Frustration among nine commuting Pauli strings on five qubits

Each site has a spin ½ with Pauli matrices X, Y, Z, and a string is a product of these. Using the relations among its commuting terms, find the lowest eigenvalue E₀ of
  (a) H = X₁Y₂ + Z₄Y₅ − Z₁X₂X₃ + Y₁Z₂X₃ + X₁Y₃Z₄ − Y₂Y₃Y₅ + X₃Y₄X₅ + Y₁Z₂X₄Z₅ − Y₂Z₃X₄X₅
  (b) H = −Y₁Y₂ − 2Z₄X₅ − 2Z₁X₂Z₃ + 2Y₁X₃Z₄ − 2Y₁X₃X₅ − 2Y₂X₃Z₄ + Z₃X₄Z₅ + Z₃Y₄Y₅ − 2Z₁Z₂Y₃Z₄
  (c) H = 3Y₁Y₂ − 3Z₄Z₅ − 5Z₁Z₂Z₃ − 5X₁X₂Z₃ − 5Y₁Y₃Z₄ − 4Y₂Y₃Z₄ + 4Y₂Y₃Z₅ − 4Z₃X₄Y₅ − 4Y₁Y₂Z₄Z₅
  (d) H = Y₁Y₂ + 2Z₄X₅ − 3Z₁Z₂Z₃ − 2Y₁Y₃X₅ − Y₂Y₃Z₄ − 2Z₃Y₄Y₅ − 2Z₃X₄Z₅ − 2Z₁X₂X₃X₅ + Z₁Z₂X₄Z₅

(a) Give each string the sign that H favours: g₁ = −X₁Y₂, g₂ = −Z₄Y₅, g₃ = Z₁X₂X₃, g₄ = −Y₁Z₂X₃, g₅ = −X₁Y₃Z₄, g₆ = Y₂Y₃Y₅, g₇ = −X₃Y₄X₅, g₈ = −Y₁Z₂X₄Z₅, g₉ = Y₂Z₃X₄X₅. With the projectors uₖ = (1 − gₖ)/2,
  H = −9 + 2u₁ + 2u₂ + 2u₃ + 2u₄ + 2u₅ + 2u₆ + 2u₇ + 2u₈ + 2u₉.

Where a product is −1, at least one factor is −1. Among the frustrated products are
  g₁g₃g₄ = (Y₁Z₂X₃)(−Y₁Z₂X₃) = −1, so u₁ + u₃ + u₄ ≥ 1
  g₂g₆g₇g₉ = (−Y₂Y₃Z₄)(−X₃Y₄X₅)(Y₂Z₃X₄X₅) = (−Y₂Z₃X₄X₅)(Y₂Z₃X₄X₅) = −1, so u₂ + u₆ + u₇ + u₉ ≥ 1
With weights 2 and 2 they add up to 2u₁ + 2u₂ + 2u₃ + 2u₄ + 2u₆ + 2u₇ + 2u₉ ≥ 4. No coefficient exceeds H's, so E₀ ≥ −9 + 4 = −5.

The strings g₁, g₂, g₃, g₅ and g₇ are independent, so some state has g₁ = g₂ = g₃ = g₅ = g₇ = 1. In it
  g₄ = −g₁g₃ = −1
  g₆ = −g₁g₂g₅ = −1
  g₈ = g₁g₂g₃g₇ = 1
  g₉ = g₁g₅g₇ = 1
It pays for g₄ and g₆, and has energy −9 + 2 + 2 = −5. The bounds meet, so E₀ = −5.

(b) Let g₁ = Y₁Y₂, g₂ = Z₄X₅, g₃ = Z₁X₂Z₃, g₄ = −Y₁X₃Z₄, g₅ = Y₁X₃X₅, g₆ = Y₂X₃Z₄, g₇ = −Z₃X₄Z₅, g₈ = −Z₃Y₄Y₅, g₉ = Z₁Z₂Y₃Z₄. Then
  H = −15 + 2u₁ + 4u₂ + 4u₃ + 4u₄ + 4u₅ + 4u₆ + 2u₇ + 2u₈ + 4u₉.

Among the frustrated products are
  g₂g₄g₅ = (−Y₁X₃X₅)(Y₁X₃X₅) = −1, so u₂ + u₄ + u₅ ≥ 1
  g₃g₆g₉ = (−Z₁Z₂Y₃Z₄)(Z₁Z₂Y₃Z₄) = −1, so u₃ + u₆ + u₉ ≥ 1
With weights 4 and 4 they add up to 4u₂ + 4u₃ + 4u₄ + 4u₅ + 4u₆ + 4u₉ ≥ 8, so E₀ ≥ −15 + 8 = −7.

The strings g₁, g₂, g₃, g₄ and g₇ are independent, so some state has g₁ = g₂ = g₃ = g₄ = g₇ = 1. In it
  g₅ = −g₂g₄ = −1
  g₆ = −g₁g₄ = −1
  g₈ = g₂g₇ = 1
  g₉ = g₁g₃g₄ = 1
It pays for g₅ and g₆, and has energy −15 + 4 + 4 = −7. The bounds meet, so E₀ = −7.

(c) Let g₁ = −Y₁Y₂, g₂ = Z₄Z₅, g₃ = Z₁Z₂Z₃, g₄ = X₁X₂Z₃, g₅ = Y₁Y₃Z₄, g₆ = Y₂Y₃Z₄, g₇ = −Y₂Y₃Z₅, g₈ = Z₃X₄Y₅, g₉ = Y₁Y₂Z₄Z₅. Then
  H = −37 + 6u₁ + 6u₂ + 10u₃ + 10u₄ + 10u₅ + 8u₆ + 8u₇ + 8u₈ + 8u₉.

Among the frustrated products are
  g₁g₂g₉ = (−Y₁Y₂Z₄Z₅)(Y₁Y₂Z₄Z₅) = −1, so u₁ + u₂ + u₉ ≥ 1
  g₁g₅g₆ = (−Y₂Y₃Z₄)(Y₂Y₃Z₄) = −1, so u₁ + u₅ + u₆ ≥ 1
  g₂g₆g₇ = (Y₂Y₃Z₅)(−Y₂Y₃Z₅) = −1, so u₂ + u₆ + u₇ ≥ 1
  g₅g₇g₉ = (−Y₁Y₂Z₄Z₅)(Y₁Y₂Z₄Z₅) = −1, so u₅ + u₇ + u₉ ≥ 1
  g₃g₄g₅g₆ = (−Y₁Y₂)(Y₁Y₃Z₄)(Y₂Y₃Z₄) = (−Y₂Y₃Z₄)(Y₂Y₃Z₄) = −1, so u₃ + u₄ + u₅ + u₆ ≥ 1
With weights 3, 3, 3, 5 and 2 they add up to 6u₁ + 6u₂ + 2u₃ + 2u₄ + 10u₅ + 8u₆ + 8u₇ + 8u₉ ≥ 16, so E₀ ≥ −37 + 16 = −21.

The strings g₁, g₂, g₃, g₅ and g₈ are independent, so some state has g₁ = g₂ = g₃ = g₅ = g₈ = 1. In it
  g₄ = g₁g₃ = 1
  g₆ = −g₁g₅ = −1
  g₇ = g₁g₂g₅ = 1
  g₉ = −g₁g₂ = −1
It pays for g₆ and g₉, and has energy −37 + 8 + 8 = −21. The bounds meet, so E₀ = −21.

(d) Let g₁ = −Y₁Y₂, g₂ = −Z₄X₅, g₃ = Z₁Z₂Z₃, g₄ = Y₁Y₃X₅, g₅ = Y₂Y₃Z₄, g₆ = Z₃Y₄Y₅, g₇ = Z₃X₄Z₅, g₈ = Z₁X₂X₃X₅, g₉ = −Z₁Z₂X₄Z₅. Then
  H = −16 + 2u₁ + 4u₂ + 6u₃ + 4u₄ + 2u₅ + 4u₆ + 4u₇ + 4u₈ + 2u₉.

Among the frustrated products are
  g₂g₆g₇ = (−Z₃X₄Z₅)(Z₃X₄Z₅) = −1, so u₂ + u₆ + u₇ ≥ 1
  g₃g₇g₉ = (Z₁Z₂X₄Z₅)(−Z₁Z₂X₄Z₅) = −1, so u₃ + u₇ + u₉ ≥ 1
With weights 2 and 2 they add up to 2u₂ + 2u₃ + 2u₆ + 4u₇ + 2u₉ ≥ 4, so E₀ ≥ −16 + 4 = −12.

The strings g₁, g₂, g₃, g₄ and g₆ are independent, so some state has g₁ = g₂ = g₃ = g₄ = g₆ = 1. In it
  g₅ = g₁g₂g₄ = 1
  g₇ = −g₂g₆ = −1
  g₈ = g₁g₃g₄ = 1
  g₉ = g₂g₃g₆ = 1
It pays for g₇, and has energy −16 + 4 = −12. The bounds meet, so E₀ = −12.